Weighted Anderson clusters for the spin-½ Heisenberg bond-alternating diamond chain

Each cell n ∈ ℤ has spins aₙ, bₙ and cₙ of length ½ (ħ = 1), and

H = Σₙ [aₙ·bₙ + aₙ·cₙ + 0.75 (bₙ·aₙ₊₁ + cₙ·aₙ₊₁) + 0.5 bₙ·cₙ].

Bound the ground-state energy per cell, e, by sharing each coupling among its copies in a finite cluster, equally and then optimally.

Gaps come from the printed, rounded bounds.

If the translates of K add up to H, then e is at least K's lowest level. All bounds are verified and rounded outwards. On the consecutive sites a₁, b₁, c₁, a₂ (written a₁…a₂), equal shares give

K = a₁·b₁ + a₁·c₁ + (3/4) (b₁·a₂ + c₁·a₂) + (1/2) b₁·c₁.

For total spin 0, with a₁ + b₁ of length 0 or 1, the matrix is [[−21/16, −5√3/16], [−5√3/16, −11/16]]. The sectors of K begin at −1.625 for total spin 0 (2 multiplets), −0.784 for 1 (3) and 1 for 2 (1). So e ≥ −1.625.

On c₁…a₃, equal shares give

K = a₂·b₂ + a₂·c₂ + (3/4) b₂·a₃ + (3/8) (c₁·a₂ + c₂·a₃) + (1/2) b₂·c₂.

The sectors of K begin at −1.4902 for total spin ½ (5 multiplets), −0.797 for 3/2 (4) and 1 for 5/2 (1). So e ≥ −1.491.

The lowest multiplet has ⟨c₁·a₂⟩ = −0.16 and ⟨c₂·a₃⟩ = −0.35. To first order, moving part of a positive coupling to a copy with a higher mean raises the level. Optimizing and rounding gives

K = a₂·b₂ + a₂·c₂ + 0.75 b₂·a₃ + 0.5 c₁·a₂ + 0.25 c₂·a₃ + 0.5 b₂·c₂.

The sectors of K begin at −1.476 for total spin ½, −0.827 for 3/2 and 1 for 5/2. So e ≥ −1.476.

Matrix-product states of bond dimension χ give e ≤ −1.094 (χ = 2), −1.1596 (χ = 4) and −1.1598 (χ = 8 to 48). For 13 of the 29 clusters tried, picked by their results, the table has the lower bound with equal shares, that level's total spin, and the bound with optimized shares. A gap is the distance to −1.1598 as a fraction of |e| ≈ 1.1598.

cluster | spins | states | equal shares | total spin | gap | optimized | gap | time
a₁…a₂ | 4 | 16 | −1.625 | 0 | 40% | −1.625 | 40% | 0.01 s
b₁…c₂ | 5 | 32 | −1.199 | 3/2 | 3.4% | −1.199 | 3.4% | 0.01 s
a₁…c₂ | 6 | 64 | −1.375 | 0 | 19% | −1.198 | 3.3% | 0.03 s
c₁…c₃ | 7 | 128 | −1.278 | ½ | 10% | −1.194 | 2.9% | 0.05 s
b₁…c₃ | 8 | 256 | −1.181 | 2 | 1.8% | −1.179 | 1.7% | 0.1 s
a₁…c₃ | 9 | 512 | −1.241 | ½ | 7.0% | −1.177 | 1.5% | 0.1 s
c₁…c₄ | 10 | 1024 | −1.204 | 2 | 3.8% | −1.176 | 1.4% | 0.5 s
b₁…c₄ | 11 | 2048 | −1.185 | 3/2 | 2.2% | −1.171 | 0.97% | 2 s
a₁…c₄ | 12 | 4096 | −1.211 | 2 | 4.4% | −1.1693 | 0.82% | 8 s
b₁…a₅ | 12 | 4096 | −1.287 | 1 | 11% | −1.171 | 0.97% | 8 s
c₁…b₅ | 12 | 4096 | −1.243 | 2 | 7.2% | −1.175 | 1.3% | 5 s
c₁…c₅ | 13 | 8192 | −1.191 | 5/2 | 2.7% | −1.1687 (unconverged) | 0.77% | 8 s
b₁…c₅ | 14 | 16384 | −1.185 | 2 | 2.2% | −1.1671 (unconverged) | 0.63% | 11 s

So −1.1671 ≤ e ≤ −1.1598. The lower bound comes from the row b₁…c₅, by a separate certificate that is not printed. The cluster c₁…b₅, which cuts a₁·c₁, b₁·a₂, b₁·c₁ on the left and a₅·c₅, b₅·a₆, b₅·c₅ on the right, leaves an optimized gap of 0.0152, which is 1.6 times the 0.0095 of a₁…c₄, which cuts b₀·a₁, c₀·a₁ on the left and b₄·a₅, c₄·a₅ on the right. On b₁…c₄ optimizing gains 0.014. With the rest kept equal, reweighting aₙ·bₙ and aₙ·cₙ alone recovers 55% of the unrounded gain; bₙ·aₙ₊₁ and cₙ·aₙ₊₁ alone, 68%; bₙ·cₙ alone, 78% (separate gains need not add up).

On a₁…c₄, the rounded shares below, listed from left to right, prove e ≥ −1.17501. This cluster's −1.1693 in the table above uses the shares before rounding. At the optimum, some state of the lowest level gives all copies of a term one mean. The means are uncertified.

term | copies' means at equal shares | new shares | common mean at the optimum | trial state
aₙ·bₙ | −0.49, −0.35, −0.36, −0.39 | 0.02, 0.25, 0.48, 0.25 | −0.409 | −0.410
aₙ·cₙ | −0.49, −0.35, −0.36, −0.39 | 0.02, 0.25, 0.48, 0.25 | −0.409 | −0.410
bₙ·aₙ₊₁ | −0.36, −0.37, −0.35 | 0.16, 0.36, 0.23 | −0.317 | −0.310
cₙ·aₙ₊₁ | −0.36, −0.37, −0.35 | 0.16, 0.36, 0.23 | −0.317 | −0.310
bₙ·cₙ | 0.25, 0.25, 0.25, 0.25 | −0.28, 0.27, 0.37, 0.14 | 0.250 | 0.250

Periodic rings have the uncertified energies per cell −1.1664 for 3 cells (inside [−1.1671, −1.1598]), −1.1613 for 4 (inside) and −1.1602 for 5 (inside).

With coupling J on bₙ·cₙ, the cluster c₁…a₃ has these rounded best shares. The upper bounds use χ ≤ 16.

J | equal-share bound | shares of cₙ·aₙ₊₁ | e ≥ | e ≤
0.25 | −1.548 | 0.6, 0.15 | −1.524 | −1.222
0.75 | −1.437 | 0.45, 0.3 | −1.431 | −1.097
1 | −1.391 | 0.375, 0.375 | −1.391 | −1.12499
1.5 | −1.466 | 0.1, 0.65 | −1.337 | −1.24999